14 free fermions in a floor plan of ten rectangles

· · · A ·
B C D E ·
F G H I J

The lettered columns are 2, 1, 2, 1 and 1 wide, and the rows, from the top, 2, 2 and 2 high. Spinless fermions fill the lowest 14 levels λₙ of the continuum −∇² in their union, which has hard walls. Bound each level and the total energy. How evenly do they spread?

Bounds are rounded outwards (lower ones down, upper ones up). Gaps and percentages come from the printed bounds.

With area 28, the Li–Yau bound on the sum is 2π×14²/28 ≥ 43.98. Cutting the region into rectangles, and freeing each side that isn't entirely wall, lowers every level. A rectangle's levels are π² times the sum of (half-waves/length)² along x and y:

piece | size | hard on | levels/π²
A | 1×2 | left, right, top | too high: 1 + (1/4)² = 17/16
BCDFGH | 5×4 | left, bottom, top | (1/10)² + (1/4)² = 29/400; (3/10)² + (1/4)² = 61/400; (1/10)² + (1/2)² = 13/50; (1/2)² + (1/4)² = 5/16; (3/10)² + (1/2)² = 17/50; (1/2)² + (1/2)² = 1/2; (7/10)² + (1/4)² = 221/400; (1/10)² + (3/4)² = 229/400; (3/10)² + (3/4)² = 261/400; too high: (7/10)² + (1/2)² = 37/50
E | 1×2 | right | (1/2)² + 0 = 1/4; (1/2)² + (1/2)² = 1/2; too high: (1/2)² + 1 = 5/4
IJ | 2×2 | right, bottom | (1/4)² + (1/4)² = 1/8; (1/4)² + (3/4)² = 5/8; (3/4)² + (1/4)² = 5/8; too high: (3/4)² + (3/4)² = 9/8

Hard partitions raise every level:

piece | size | levels/π²
A, J | 1×2 | too high: 1 + (1/2)² = 5/4
BCDEFGHI | 6×4 | (1/6)² + (1/4)² = 13/144; (1/3)² + (1/4)² = 25/144; (1/6)² + (1/2)² = 5/18; (1/2)² + (1/4)² = 5/16; (1/3)² + (1/2)² = 13/36; (1/2)² + (1/2)² = 1/2; (2/3)² + (1/4)² = 73/144; (1/6)² + (3/4)² = 85/144; (1/3)² + (3/4)² = 97/144; (2/3)² + (1/2)² = 25/36; (5/6)² + (1/4)² = 109/144; (1/2)² + (3/4)² = 13/16; (5/6)² + (1/2)² = 17/18; (2/3)² + (3/4)² = 145/144

Crouzeix–Raviart levels μₙ on triangles of diameter at most h give 1/λₙ ≤ 1/μₙ + (0.1893h)² (Liu). This proves λ₁₉ ≥ 11, which lets the Lehmann–Goerisch method turn 18 piecewise polynomial Ritz functions into lower bounds. Level by level, there are four lower bounds and two upper ones:

n | ≥ cut | ≥ enclosing 7×6 box | ≥ Liu | ≥ Lehmann | ≤ Ritz | ≤ partitioned
1 | 0.715 | 0.475 | 0.872 | 0.87442 | 0.87443 | 0.892
2 | 1.233 | 1.079 | 1.632 | 1.63851 | 1.63852 | 1.714
3 | 1.505 | 1.298 | 2.665 | 2.67955 | 2.67956 | 2.742
4 | 2.467 | 1.902 | 2.860 | 2.87714 | 2.87716 | 3.085
5 | 2.566 | 2.086 | 3.413 | 3.43344 | 3.43345 | 3.565
6 | 3.084 | 2.668 | 4.234 | 4.26628 | 4.26630 | 4.935
7 | 3.355 | 2.909 | 4.858 | 4.89924 | 4.89927 | 5.004
8 | 4.934 | 3.273 | 5.681 | 5.73793 | 5.73795 | 5.826
9 | 4.934 | 3.496 | 5.814 | 5.87109 | 5.87112 | 6.649
10 | 5.452 | 4.280 | 6.455 | 6.53263 | 6.53268 | 6.854
11 | 5.650 | 4.319 | 6.923 | 7.00373 | 7.00380 | 7.471
12 | 6.168 | 4.587 | 7.591 | 7.69004 | 7.69019 | 8.020
13 | 6.168 | 5.192 | 7.877 | 7.97868 | 7.97885 | 9.322
14 | 6.439 | 5.309 | 9.145 | 9.28470 | 9.28545 | 9.939

Below, bracketing sums the cut and partitioned columns, and the finer Liu row and the last row sum theirs. The other rows are separate runs. Rows with a polynomial degree use Lehmann–Goerisch and Ritz, on meshes that are plain or graded towards the re-entrant corners. Liu's totals are compared with the last upper bound.

method | size | total ≥ | total ≤ | gap/upper | time
bracketing | 4 and 3 pieces | 54.6 | 76.1 | 28% | –
Liu, h = 0.71 | 382 edges | 60.91 | – | 14% | 40 ms
Liu, h = 0.18 | 6424 edges | 70.02 | – | 1.1% | 0.7 s
degree 2 | 111 functions | no bound, as Ritz value 18 is 11.38 | 73.96 | – | 10 ms
degree 3 | 268 functions | 68.2 | 71.1 | 4.1% | 40 ms
degree 3, graded | 472 functions | 68.9 | 71.0 | 3.0% | 50 ms
degree 5, graded | 1946 functions | 70.7673 | 70.7688 | 0.0021% | 0.1 s

A uniform gas would have 0.500 particles per unit area. The trial determinant has these densities, uncertified and rounded one by one:

   ·    ·    · 0.04    ·
0.49 0.60 0.60 0.50    ·
0.52 0.59 0.60 0.54 0.30